Bazley against Temple for masses 1/2, 1 and 50 and charges −2, −1 and 10

In the 3D continuum (ħ = 1), three particles with masses 1/2, 1 and 50 and charges −2, −1 and 10 have
H = p₁² + p₂²/2 + p₃²/100 + 2/r₁₂ − 20/r₁₃ − 10/r₂₃.
E is the bottom of the spectrum at zero total momentum.

Final and intermediate bounds are rounded outwards (lower ones down, upper ones up), with the masses around a fixed centre rounded up. Gaps come from the printed bounds.

1. Bazley's projection. Dropping p₃²/100 leaves the masses 1/2 and 1 around a fixed centre. Without 2/r₁₂ the ground state is exp(−10r₁₃ − 10r₂₃), at −100 − 50 = −150, and the next level is 75/2 higher. That alone gives E ≥ −150. The bare ground state has ⟨r₁₂⟩ = 35/(16·10) = 7/32, so by Cauchy–Schwarz 2/r₁₂ is at least 2/(7/32) times its projector. That lifts this one state and leaves the next level where it is.
E ≥ −150 + min(2/(7/32), 75/2) = −986/7 ≥ −140.86. It also shows that H's second level is at least −112.5.

2. Unscreened exponents. For ψ = exp(−9.9r₁₃ − 9.8r₂₃),
Hψ/ψ = −147.9705 − 0.002/r₁₃ − 0.004/r₂₃ + 2/r₁₂ − 1.9404·cos θ, with θ the angle at 3.
1/r₁₃ has mean and standard deviation 9.9, and 1/r₂₃ has 9.8; cos θ has mean 0 and variance 1/3. These are independent. Particle 2's cloud has the potential 1/r − (9.8 + 1/r)e^(−19.6r), and ⟨1/r₁₂²⟩ = ∫k dk/((1 + k²/392.04)(1 + k²/384.16))².
⟨1/r₁₂⟩ = 9.9·9.8·(9.9² + 3·9.9·9.8 + 9.8²)/19.7³ ≈ 6.15606
⟨1/r₁₂²⟩ = 2·97.02²·194.05/1.97² − 8·97.02⁴·ln(9.9/9.8)/1.97³ ≈ 64.6780, so Var(1/r₁₂) ≈ 26.781
⟨1/(r₁₂r₁₃)⟩ = 9.9²·9.8·29.5/19.7² ≈ 73.0106, so their covariance is about 12.066
⟨1/(r₁₂r₂₃)⟩ = 9.8²·9.9·29.6/19.7² ≈ 72.5181, so their covariance is about 12.189
⟨cos θ/r₁₂⟩ = 97.02²/19.7³ ≈ 1.2312
H's mean is −147.9705 − 0.002·9.9 − 0.004·9.8 + 2·6.15606, between −135.72 and −135.71, so E ≤ −135.71. Its variance, about (0.002·9.9)² + (0.004·9.8)² + 1.9404²/3 + 4·26.781 − 0.008·12.066 − 0.016·12.189 − 7.7616·1.2312, is at most 98.54.
Temple's inequality, mean − variance/(second level − mean), gives E ≥ −135.72 − 98.54/(135.71 − 112.5) ≥ −139.97.

3. Screened exponents. For ψ = exp(−9.6r₁₃ − 9r₂₃),
Hψ/ψ = −134.3916 − 0.608/r₁₃ − 0.82/r₂₃ + 2/r₁₂ − 1.728·cos θ.
1/r₁₃ has mean and standard deviation 9.6, and 1/r₂₃ has 9.
⟨1/r₁₂⟩ = 9.6·9·(9.6² + 3·9.6·9 + 9²)/18.6³ ≈ 5.80524
⟨1/r₁₂²⟩ = 2·86.4²·173.16/11.16² − 8·86.4⁴·ln(9.6/9)/11.16³ ≈ 57.5281, so Var(1/r₁₂) ≈ 23.827
⟨1/(r₁₂r₁₃)⟩ = 9.6²·9·27.6/18.6² ≈ 66.1711, so their covariance is about 10.441
⟨1/(r₁₂r₂₃)⟩ = 9²·9.6·28.2/18.6² ≈ 63.3840, so their covariance is about 11.137
⟨cos θ/r₁₂⟩ = 86.4²/18.6³ ≈ 1.1601
H's mean is −134.3916 − 0.608·9.6 − 0.82·9 + 2·5.80524, between −136.00 and −135.99, so E ≤ −135.99. Its variance, about (0.608·9.6)² + (0.82·9)² + 1.728²/3 + 4·23.827 − 2.432·10.441 − 3.28·11.137 − 6.912·1.1601, is at most 114.9.
Temple's inequality gives E ≥ −136.00 − 114.9/(135.99 − 112.5) ≥ −140.90.

4. Retuned exponents, aimed at Temple's bound. For ψ = exp(−9.8r₁₃ − 9.5r₂₃),
Hψ/ψ = −143.0279 − 0.204/r₁₃ − 0.31/r₂₃ + 2/r₁₂ − 1.862·cos θ.
1/r₁₃ has mean and standard deviation 9.8, and 1/r₂₃ has 9.5.
⟨1/r₁₂⟩ = 9.8·9.5·(9.8² + 3·9.8·9.5 + 9.5²)/19.3³ ≈ 6.02950
⟨1/r₁₂²⟩ = 2·93.1²·186.29/5.79² − 8·93.1⁴·ln(9.8/9.5)/5.79³ ≈ 62.0487, so Var(1/r₁₂) ≈ 25.694
⟨1/(r₁₂r₁₃)⟩ = 9.8²·9.5·28.8/19.3² ≈ 70.5430, so their covariance is about 11.454
⟨1/(r₁₂r₂₃)⟩ = 9.5²·9.8·29.1/19.3² ≈ 69.0958, so their covariance is about 11.816
⟨cos θ/r₁₂⟩ = 93.1²/19.3³ ≈ 1.2057
H's mean is −143.0279 − 0.204·9.8 − 0.31·9.5 + 2·6.02950, between −135.92 and −135.91, so E ≤ −135.91. Its variance, about (0.204·9.8)² + (0.31·9.5)² + 1.862²/3 + 4·25.694 − 0.816·11.454 − 1.24·11.816 − 7.448·1.2057, is at most 83.63.
Temple's inequality gives E ≥ −135.92 − 83.63/(135.91 − 112.5) ≥ −139.50.

Result: −139.50 ≤ E ≤ −135.99. Relative to the trial state's total binding, 135.99, the gaps are 10.3% (no repulsion), 3.6% (Bazley), 2.9% (Temple, unscreened exponents), 3.6% (Temple, screened exponents) and 2.6% (Temple, retuned exponents). A large basis gives −136.14 (uncertified), 3.36 above the lower bound and 0.15 below the upper. By Eckart's inequality, the ground state's weight in exp(−9.6r₁₃ − 9r₂₃) is at least (135.99 − 112.5)/(139.50 − 112.5) = 0.87.

Second case. Three particles with masses 1/2, 1 and 50 and charges −3/2, −1 and 10 have
H = p₁² + p₂²/2 + p₃²/100 + 3/(2r₁₂) − 15/r₁₃ − 10/r₂₃.

1. Bazley's projection. Since p₃² = (p₁ + p₂)² = −p₁²/2 + p₂²/3 + (2/3)((3/2)p₁ + p₂)², the kinetic energy is at least that of masses 0.503 and 0.994 around a fixed centre. Without 3/(2r₁₂) the ground state is exp(−7.545r₁₃ − 9.94r₂₃), at −56.5875 − 49.7 = −106.2875, and the next level is 37.275 higher. That alone gives E ≥ −106.288. The bare ground state has ⟨r₁₂⟩ = 3/15.09 + 3/19.88 − (3·7.545² + 7·7.545·9.94 + 3·9.94²)/(2·17.485³) ≤ 0.2570, so by Cauchy–Schwarz 3/(2r₁₂) is at least (3/2)/0.2570 times its projector.
E ≥ −106.2875 + min((3/2)/0.2570, 37.275) ≥ −100.451. It also shows that H's second level is at least −69.013.

2. Unscreened exponents. For ψ = exp(−7.43r₁₃ − 9.8r₂₃),
Hψ/ψ = −104.737349 + 0.0086/r₁₃ − 0.004/r₂₃ + 3/(2r₁₂) − 1.45628·cos θ, with θ the angle at 3.
1/r₁₃ has mean and standard deviation 7.43, and 1/r₂₃ has 9.8; cos θ has mean 0 and variance 1/3. These are independent. Particle 2's cloud has the potential 1/r − (9.8 + 1/r)e^(−19.6r), and ⟨1/r₁₂²⟩ = ∫k dk/((1 + k²/220.8196)(1 + k²/384.16))².
⟨1/r₁₂⟩ = 7.43·9.8·(7.43² + 3·7.43·9.8 + 9.8²)/17.23³ ≈ 5.262512
⟨1/r₁₂²⟩ = 2·72.814²·151.2449/40.8351² − 8·72.814⁴·ln(9.8/7.43)/40.8351³ ≈ 47.44353, so Var(1/r₁₂) ≈ 19.7495
⟨1/(r₁₂r₁₃)⟩ = 7.43²·9.8·27.03/17.23² ≈ 49.25827, so their covariance is about 10.1578
⟨1/(r₁₂r₂₃)⟩ = 9.8²·7.43·24.66/17.23² ≈ 59.27390, so their covariance is about 7.70128
⟨cos θ/r₁₂⟩ = 72.814²/17.23³ ≈ 1.03651
H's mean is −104.737349 + 0.0086·7.43 − 0.004·9.8 + (3/2)·5.262512, between −96.819 and −96.818, so E ≤ −96.818. Its variance, about (0.0086·7.43)² + (0.004·9.8)² + 1.45628²/3 + (9/4)·19.7495 + 0.0258·10.1578 − 0.012·7.70128 − 4.36884·1.03651, is at most 40.80.
Temple's inequality, mean − variance/(second level − mean), gives E ≥ −96.819 − 40.80/(96.818 − 69.013) ≥ −98.287.

3. Screened exponents. For ψ = exp(−7.1r₁₃ − 9.5r₂₃),
Hψ/ψ = −96.9416 − 0.658/r₁₃ − 0.31/r₂₃ + 3/(2r₁₂) − 1.349·cos θ.
1/r₁₃ has mean and standard deviation 7.1, and 1/r₂₃ has 9.5.
⟨1/r₁₂⟩ = 7.1·9.5·(7.1² + 3·7.1·9.5 + 9.5²)/16.6³ ≈ 5.05783
⟨1/r₁₂²⟩ = 2·67.45²·140.66/39.84² − 8·67.45⁴·ln(9.5/7.1)/39.84³ ≈ 43.8421, so Var(1/r₁₂) ≈ 18.260
⟨1/(r₁₂r₁₃)⟩ = 7.1²·9.5·26.1/16.6² ≈ 45.3591, so their covariance is about 9.4485
⟨1/(r₁₂r₂₃)⟩ = 9.5²·7.1·23.7/16.6² ≈ 55.1109, so their covariance is about 7.0615
⟨cos θ/r₁₂⟩ = 67.45²/16.6³ ≈ 0.99458
H's mean is −96.9416 − 0.658·7.1 − 0.31·9.5 + (3/2)·5.05783, between −96.972 and −96.971, so E ≤ −96.971. Its variance, about (0.658·7.1)² + (0.31·9.5)² + 1.349²/3 + (9/4)·18.260 − 1.974·9.4485 − 0.93·7.0615 − 4.047·0.99458, is at most 42.95.
Temple's inequality gives E ≥ −96.972 − 42.95/(96.971 − 69.013) ≥ −98.509.

4. Retuned exponents, aimed at Temple's bound. For ψ = exp(−7.3r₁₃ − 9.7r₂₃),
Hψ/ψ = −101.8088 − 0.254/r₁₃ − 0.106/r₂₃ + 3/(2r₁₂) − 1.4162·cos θ.
1/r₁₃ has mean and standard deviation 7.3, and 1/r₂₃ has 9.7.
⟨1/r₁₂⟩ = 7.3·9.7·(7.3² + 3·7.3·9.7 + 9.7²)/17³ ≈ 5.18586
⟨1/r₁₂²⟩ = 2·70.81²·147.38/40.8² − 8·70.81⁴·ln(9.7/7.3)/40.8³ ≈ 46.0808, so Var(1/r₁₂) ≈ 19.188
⟨1/(r₁₂r₁₃)⟩ = 7.3²·9.7·26.7/17² ≈ 47.7563, so their covariance is about 9.8995
⟨1/(r₁₂r₂₃)⟩ = 9.7²·7.3·24.3/17² ≈ 57.7530, so their covariance is about 7.4502
⟨cos θ/r₁₂⟩ = 70.81²/17³ ≈ 1.0206
H's mean is −101.8088 − 0.254·7.3 − 0.106·9.7 + (3/2)·5.18586, between −96.913 and −96.912, so E ≤ −96.912. Its variance, about (0.254·7.3)² + (0.106·9.7)² + 1.4162²/3 + (9/4)·19.188 − 0.762·9.8995 − 0.318·7.4502 − 4.2486·1.0206, is at most 34.09.
Temple's inequality gives E ≥ −96.913 − 34.09/(96.912 − 69.013) ≥ −98.135.

Result: −98.135 ≤ E ≤ −96.971. Relative to the trial state's total binding, 96.971, the gaps are 9.6% (no repulsion), 3.6% (Bazley), 1.4% (Temple, unscreened exponents), 1.6% (Temple, screened exponents) and 1.2% (Temple, retuned exponents). A large basis gives −97.040 (uncertified). By Eckart's inequality, the ground state's weight in exp(−7.1r₁₃ − 9.5r₂₃) is at least (96.971 − 69.013)/(98.135 − 69.013) ≥ 0.960.